The Neumann gap of a polyomino of 19 squares

· · A B · ·
· C D E F ·
· G H I J ·
· K L M N O
P Q R · · ·
· · S · · ·

With ∂ψ/∂n = 0 on the boundary of these 19 unit squares, the continuum −∇² has λ₁ = 0. Bound λ₂. Does the Payne–Weinberger bound for convex regions survive?

Bounds are rounded outwards (lower ones down, upper ones up). Widths come from the printed bounds.

Let m be the mean of ψ on a square. Over adjacent pairs, Σ(m − m′)² ≤ ∫|∇ψ|², and the variance within the squares is at most ∫|∇ψ|²/π². Adding the variances between and within them gives 1/λ₂ ≤ 1/a + 1/π², where a is the gap of the squares' graph Laplacian.

Dropping BE, CG, EI, FJ, KL, LM, MN and QR leaves a tree. Join every pair of squares by its path. By Cauchy–Schwarz, 19/a is at most the largest total length of the paths through one link.

link | smaller side | sizes | each side's summed distances to it | total length
DH | ABCDEF | 6, 13 | 7, 28 | 6×13 + 13×7 + 6×28 = 337
HI | IJMNO | 5, 14 | 7, 29 | 5×14 + 14×7 + 5×29 = 313
GH | GKPQ | 4, 15 | 6, 31 | 4×15 + 15×6 + 4×31 = 274
GK | KPQ | 3, 16 | 3, 46 | 3×16 + 16×3 + 3×46 = 234
IJ | JNO | 3, 16 | 3, 44 | 3×16 + 16×3 + 3×44 = 228
HL | LRS | 3, 16 | 3, 35 | 3×16 + 16×3 + 3×35 = 201
KQ | PQ | 2, 17 | 1, 62 | 2×17 + 17×1 + 2×62 = 175
JN | NO | 2, 17 | 1, 60 | 2×17 + 17×1 + 2×60 = 171
LR | RS | 2, 17 | 1, 51 | 2×17 + 17×1 + 2×51 = 153
AD | AB | 2, 17 | 1, 45 | 2×17 + 17×1 + 2×45 = 141
DE | EF | 2, 17 | 1, 45 | 2×17 + 17×1 + 2×45 = 141
PQ | P | 1, 18 | 0, 79 | 18 + 79 = 97
NO | O | 1, 18 | 0, 77 | 18 + 77 = 95
RS | S | 1, 18 | 0, 68 | 18 + 68 = 86
AB | B | 1, 18 | 0, 62 | 18 + 62 = 80
EF | F | 1, 18 | 0, 62 | 18 + 62 = 80
IM | M | 1, 18 | 0, 49 | 18 + 49 = 67
CD | C | 1, 18 | 0, 47 | 18 + 47 = 65

So a ≥ 19/337 and λ₂ ≥ 0.0560. The full Laplacian has the diagonal (2, 2, 2, 4, 4, 2, 3, 4, 4, 3, 3, 4, 3, 3, 1, 1, 3, 3, 1). With 0.249 taken off it, the pivots are 1.75, 1.18, 1.75, 2.33, 1.96, 1.24, 1.94, 2.01, 1.64, 0.029, −31.4, 8.82, 4.16, 2.96, 0.413, 0.751, 0.973, 1.34, 0.0022. Only K's is negative, so a > 0.249 and λ₂ ≥ 0.242. From above, try a bilinear ψ with these corner values:

  ·   · −11 −11 −12   ·   ·
  ·  −4  −7 −10 −11 −12   ·
  ·  −1  −2  −6 −10 −11   ·
  ·   7   5  −1  −7 −12 −14
 23  18  13   7  −6 −12 −14
 22  21  19  19   ·   ·   ·
  ·   ·  22  22   ·   ·   ·

Summed from A to S, ∫|∇ψ|² = (60 + 12 + 124 + 196 + 84 + 12 + 352 + 370 + 250 + 76 + 624 + 600 + 712 + 184 + 24 + 76 + 204 + 576 + 54)/6 = 765, ∫ψ² = (3450 + 4362 + 502 + 1504 + 3120 + 4362 + 358 + 220 + 1420 + 3634 + 4470 + 1596 + 454 + 3172 + 6096 + 15910 + 11442 + 7848 + 15156)/36 = 7423/3 and ∫ψ = 1. Without its mean, ψ gives λ₂ ≤ 0.310. On triangles of diameter h, Crouzeix–Raviart elements with Liu's correction, and conforming linear ones, give these lower and upper bounds:

h | edges | lower | upper | width/upper | time
1 | 126 | 0.264 | 0.311 | 15% | 10 ms
1/2 | 480 | 0.277 | 0.295 | 6.1% | 30 ms
1/4 | 1872 | 0.2826 | 0.2894 | 2.3% | 50 ms
1/8 | 7392 | 0.2846 | 0.2872 | 0.91% | 0.4 s (also bounding λ₃ to λ₆)

The farthest corners are 4 apart across and 5 in height. For a convex region, Payne and Weinberger would give λ₂ ≥ π²/41 ≥ 0.240. Here it happens to hold, since λ₂ ≥ 0.2846.